The minimal polynomial of a Kitaev–Γ model on an open chain of three sites

Each site has a spin ½ with Pauli matrices X, Y, Z, and a string is a product of these. Without writing a matrix, find the lowest eigenvalue E₀ of
  (a) H = Z₁Z₂ + X₂X₃ − X₁Y₂ − Y₁X₂ − Y₂Z₃ − Z₂Y₃
  (b) H = −2X₁X₂ − 2Z₂Z₃ + Y₁Z₂ + Z₁Y₂ + X₂Y₃ + Y₂X₃
  (c) H = −Z₁Z₂ − X₂X₃ + X₁Y₂ + Y₁X₂ + Y₂Z₃ + Z₂Y₃

(a) In H², only commuting pairs leave cross terms:
  2(Z₁Z₂)(−X₁Y₂) = −2Y₁X₂
  2(Z₁Z₂)(−Y₁X₂) = −2X₁Y₂
  2(Z₁Z₂)(−Z₂Y₃) = −2Z₁Y₃
  2(X₂X₃)(−Y₁X₂) = −2Y₁X₃
  2(X₂X₃)(−Y₂Z₃) = −2Z₂Y₃
  2(X₂X₃)(−Z₂Y₃) = −2Y₂Z₃
  2(−X₁Y₂)(−Y₁X₂) = 2Z₁Z₂
  2(−X₁Y₂)(−Y₂Z₃) = 2X₁Z₃
  2(−Y₂Z₃)(−Z₂Y₃) = 2X₂X₃
Multiplying on,
  H² = 6 − 2Y₁X₂ − 2X₁Y₂ − 2Z₁Y₃ − 2Y₁X₃ − 2Z₂Y₃ − 2Y₂Z₃ + 2Z₁Z₂ + 2X₁Z₃ + 2X₂X₃
  H³ = 12 + 12Z₁Z₂ + 12X₂X₃ − 12X₁Y₂ − 12Y₁X₂ − 12Y₂Z₃ − 12Z₂Y₃ − 4Y₁X₃ + 4X₁Z₃ − 4Z₁Y₃

Try H³ = a + bH + cH². Three of the coefficients require
  Z₁Y₃: −2c = −4
  constant: a + 6c = 12
  Z₁Z₂: b + 2c = 12
The only solution is a = 0, b = 8, c = 2, and it fits every string. No lower degree works, so the eigenvalues are exactly the roots of x³ − 2x² − 8x = x(x − 4)(x + 2). The lowest root is −2.

Dividing out that root leaves q(x) = x² − 4x, with q(E₀) = 12, and the projector on the lowest level is
  q(H)/q(E₀) = (1/2)[1 − (1/3)Z₁Z₂ − (1/3)X₂X₃ + (1/3)X₁Y₂ + (1/3)Y₁X₂ + (1/3)Y₂Z₃ + (1/3)Z₂Y₃ − (1/3)Z₁Y₃ − (1/3)Y₁X₃ + (1/3)X₁Z₃].
Its trace is 8·(1/2) = 4, the number of ground states, and each coefficient in the bracket is that string's mean over them. As a check, ⟨H⟩ = −1/3 − 1/3 − 1/3 − 1/3 − 1/3 − 1/3 = −2.

(b) The cross terms are
  2(−2X₁X₂)(Y₁Z₂) = −4Z₁Y₂
  2(−2X₁X₂)(Z₁Y₂) = −4Y₁Z₂
  2(−2X₁X₂)(X₂Y₃) = −4X₁Y₃
  2(−2Z₂Z₃)(Y₁Z₂) = −4Y₁Z₃
  2(−2Z₂Z₃)(X₂Y₃) = −4Y₂X₃
  2(−2Z₂Z₃)(Y₂X₃) = −4X₂Y₃
  2(Y₁Z₂)(Z₁Y₂) = 2X₁X₂
  2(Z₁Y₂)(Y₂X₃) = 2Z₁X₃
  2(X₂Y₃)(Y₂X₃) = 2Z₂Z₃
Multiplying on,
  H² = 12 − 4Z₁Y₂ − 4Y₁Z₂ − 4X₁Y₃ − 4Y₁Z₃ − 4Y₂X₃ − 4X₂Y₃ + 2X₁X₂ + 2Z₁X₃ + 2Z₂Z₃
  H³ = −24 − 36X₁X₂ − 36Z₂Z₃ + 30Y₁Z₂ + 24Z₁Y₂ + 30X₂Y₃ + 24Y₂X₃ − 8Z₁X₃ + 10Y₁Z₃ + 10X₁Y₃
  H⁴ = 252 − 128Z₁Y₂ − 128Y₁Z₂ − 96X₁Y₃ − 96Y₁Z₃ − 128Y₂X₃ − 128X₂Y₃ + 112X₁X₂ + 48Z₁X₃ + 112Z₂Z₃

Try H⁴ = a + bH + cH² + dH³. Four of the coefficients require
  X₁Y₃: −4c + 10d = −96
  Z₁X₃: 2c − 8d = 48
  constant: a + 12c − 24d = 252
  X₁X₂: −2b + 2c − 36d = 112
The only solution is a = −36, b = −32, c = 24, d = 0, which fits every string and gives x⁴ − 24x² + 32x + 36 = (x² + 2x − 18)(x² − 2x − 2). The factor x² + 2x − 18 first vanishes at −1 − √19 ≈ −5.36 and x² − 2x − 2 first vanishes at 1 − √3 ≈ −0.73. The lowest root is −1 − √19 ≈ −5.3589.

Now q(x) = x³ + (−1 − √19)x² + (−4 + 2√19)x − 2 + 2√19, with q(E₀) = −152 − 40√19, and
  q(H)/q(E₀) = (1/4)[1 + (3√19/19)X₁X₂ + (3√19/19)Z₂Z₃ − (3√19/19)Y₁Z₂ + (−1/2 − √19/38)Z₁Y₂ − (3√19/19)X₂Y₃ + (−1/2 − √19/38)Y₂X₃ + (−1/2 + √19/38)X₁Y₃ + (−1/2 + √19/38)Y₁Z₃ + (√19/19)Z₁X₃].
Its trace is 8·(1/4) = 2. As a check, ⟨H⟩ = −2·(3√19/19) − 2·(3√19/19) − 3√19/19 − 1/2 − √19/38 − 3√19/19 − 1/2 − √19/38 = −1 − √19.

(c) The cross terms are
  2(−Z₁Z₂)(X₁Y₂) = −2Y₁X₂
  2(−Z₁Z₂)(Y₁X₂) = −2X₁Y₂
  2(−Z₁Z₂)(Z₂Y₃) = −2Z₁Y₃
  2(−X₂X₃)(Y₁X₂) = −2Y₁X₃
  2(−X₂X₃)(Y₂Z₃) = −2Z₂Y₃
  2(−X₂X₃)(Z₂Y₃) = −2Y₂Z₃
  2(X₁Y₂)(Y₁X₂) = 2Z₁Z₂
  2(X₁Y₂)(Y₂Z₃) = 2X₁Z₃
  2(Y₂Z₃)(Z₂Y₃) = 2X₂X₃
Multiplying on,
  H² = 6 − 2Y₁X₂ − 2X₁Y₂ − 2Z₁Y₃ − 2Y₁X₃ − 2Z₂Y₃ − 2Y₂Z₃ + 2Z₁Z₂ + 2X₁Z₃ + 2X₂X₃
  H³ = −12 − 12Z₁Z₂ − 12X₂X₃ + 12X₁Y₂ + 12Y₁X₂ + 12Y₂Z₃ + 12Z₂Y₃ + 4Y₁X₃ − 4X₁Z₃ + 4Z₁Y₃

Try H³ = a + bH + cH². Three of the coefficients require
  Z₁Y₃: −2c = 4
  constant: a + 6c = −12
  Z₁Z₂: −b + 2c = −12
The only solution is a = 0, b = 8, c = −2, which fits every string and gives x³ + 2x² − 8x = x(x − 2)(x + 4). The lowest root is −4.

Now q(x) = x² − 2x, with q(E₀) = 24, and
  q(H)/q(E₀) = (1/4)[1 + (2/3)Z₁Z₂ + (2/3)X₂X₃ − (2/3)X₁Y₂ − (2/3)Y₁X₂ − (2/3)Y₂Z₃ − (2/3)Z₂Y₃ − (1/3)Z₁Y₃ − (1/3)Y₁X₃ + (1/3)X₁Z₃].
Its trace is 8·(1/4) = 2. As a check, ⟨H⟩ = −2/3 − 2/3 − 2/3 − 2/3 − 2/3 − 2/3 = −4.